The best order of 7 unequal ions in a linear harmonic trap

7 classical particles move on the x axis: 4 of kind A (charge q = 2, trap energy x²), 2 of kind B (charge q = 3, trap energy 1.5x²) and 1 of kind C (charge q = 4, trap energy 2x²). A pair at distance r adds qq′/r. Find the order in the ground state, and enclose its energy E₀.

Bounds, including the cost of other orders, are rounded outwards (lower ones down, upper ones up), and the closest rival's energy down and its slack up. Percentages come from the printed bounds.

Clusters first. Write each trap energy as kx²/2. The k total 18, so Lagrange's identity bounds the trap energy below by Σ_pairs kk′r²/36, and each pair can be minimized alone.
pair | number | energy | best r | minimum
AA | 6 | (1/9)r² + 4/r | 2.621 | 2.2894
AB | 8 | (1/6)r² + 6/r | 2.621 | 3.4341
AC | 4 | (2/9)r² + 8/r | 2.621 | 4.5789
BB | 1 | (1/4)r² + 9/r | 2.621 | 5.1512
BC | 2 | (1/3)r² + 12/r | 2.621 | 6.8683
So E₀ ≥ 78.41. The sum of a triple's three such pair energies has the minimum (certified as below) AAA 7.663 (×4), ABA 10.096 (×12), ACA 12.481 (×6), ABB 13.313 (×4), ACB 16.324 (×8), BCB 20.906 (×1). Each pair lies in 5 triples, and dividing the total by 5 gives E₀ ≥ 86.28. The 35 clusters of 4, divided by 10, give 92.67. The 21 clusters of 5, divided by 10, give 97.75.

In a fixed order each pair energy is convex in x′ − x, so it lies above its tangent at trial positions, a constant force qq′/r². The particles then decouple. With G the net force on one from the others, minimizing kx²/2 − Gx gives E ≥ E_trial − Σ (kx − G)²/(2k) for that whole order. Take AABCBAA at −3.25, −2.22, −1.2, 0, 1.2, 2.22, 3.25. For each later particle, a row gives the distance, the pair energy and the force on that particle.
A₁ | 1.03, 3.8835, 3.77 | 2.05, 2.9268, 1.428 | 3.25, 2.4615, 0.757 | 4.45, 1.3483, 0.303 | 5.47, 0.7313, 0.134 | 6.5, 0.6154, 0.095
A₂ | 1.02, 5.8824, 5.767 | 2.22, 3.6036, 1.623 | 3.42, 1.7544, 0.513 | 4.44, 0.9009, 0.203 | 5.47, 0.7313, 0.134
B₃ | 1.2, 10, 8.333 | 2.4, 3.75, 1.563 | 3.42, 1.7544, 0.513 | 4.45, 1.3483, 0.303
C₄ | 1.2, 10, 8.333 | 2.22, 3.6036, 1.623 | 3.25, 2.4615, 0.757
B₅ | 1.02, 5.8824, 5.767 | 2.05, 2.9268, 1.428
A₆ | 1.03, 3.8835, 3.77
particle | G | kx | slack
A₁ | −6.487 | −6.5 | 4.23×10⁻⁵
A₂ | −4.47 | −4.44 | 0.000225
B₃ | −3.517 | −3.6 | 0.00115
C₄ | 0 | 0 | 0
B₅ | 3.517 | 3.6 | 0.00115
A₆ | 4.47 | 4.44 | 0.000225
A₇ | 6.487 | 6.5 | 4.23×10⁻⁵
The rows' pair energies sum to 11.9668 + 12.8726 + 16.8527 + 16.0651 + 8.8092 + 3.8835, and the trap adds 35.3018. The minimum for AABCBAA is therefore in [105.7488, 105.7517].

trial for AABCBAA | lower | upper | gap/E₀
equal spacing 1.1 from −3.3, matched to the equilibrium | 102.4 | 106.1 | 3.5%
equilibrium rounded to 0.1 | 105.63 | 105.78 | 0.14%
equilibrium rounded to 0.01 | 105.7488 | 105.7517 | 0.0027%
equilibrium rounded to 0.001 | 105.751397 | 105.751410 | 1.2×10⁻⁵%
Measured from the final upper bound, the cluster bounds leave 26%, 18%, 12% and 7.6%.

The closest rival, AABBCAA, taken at −3.26, −2.23, −1.22, −0.14, 1.05, 2.19, 3.23, has the unbalanced forces 0.031, −0.108, 0.12, 0.019, −0.062, 0.038, −0.018, so it can't go below its energy less its slack, 105.8391 − 0.0066 = 105.8325. Certifying all 54 orders (up to reflection) at their equilibria, in interval arithmetic, took 0.08 s. The table has the lowest 14 and the highest two.
rank | order | spacings | E, at least
1 | AABCBAA | 1.03, 1.02, 1.20, 1.20, 1.02, 1.03 | 105.751407
2 | AABBCAA | 1.03, 1.02, 1.08, 1.19, 1.14, 1.04 | 105.8387
3 | AAACBBA | 1.02, 0.88, 1.06, 1.19, 1.14, 1.19 | 105.936
4 | AABCABA | 1.03, 1.02, 1.19, 1.05, 0.99, 1.18 | 105.946
5 | AAABCBA | 1.01, 0.87, 0.95, 1.18, 1.26, 1.20 | 106.014
6 | AACBABA | 1.04, 1.14, 1.18, 0.94, 0.98, 1.18 | 106.059
7 | AABACBA | 1.02, 1.01, 0.94, 1.04, 1.26, 1.20 | 106.067
8 | AACABBA | 1.04, 1.14, 1.04, 0.93, 1.12, 1.19 | 106.100
9 | ABACABA | 1.18, 0.99, 1.05, 1.05, 0.99, 1.18 | 106.145
10 | AAABBCA | 1.01, 0.87, 0.94, 1.06, 1.23, 1.33 | 106.291
11 | AABBACA | 1.02, 1.01, 1.07, 0.93, 1.08, 1.33 | 106.310
12 | ABAACBA | 1.18, 0.97, 0.81, 1.03, 1.25, 1.20 | 106.319
13 | AABABCA | 1.02, 1.01, 0.93, 0.92, 1.22, 1.33 | 106.370
14 | AAACBAB | 1.02, 0.88, 1.06, 1.18, 0.99, 1.10 | 106.396
53 | BAAAABC | 1.08, 0.83, 0.78, 0.78, 0.92, 1.31 | 108.30
54 | BBAAAAC | 1.24, 0.94, 0.78, 0.77, 0.81, 1.15 | 108.37
The first equilibrium's energy is at most 105.751408. So 105.751407 ≤ E₀ ≤ 105.751408, and the ground state is AABCBAA. Any inequivalent order costs at least 0.087 more, about 0.082% of E₀.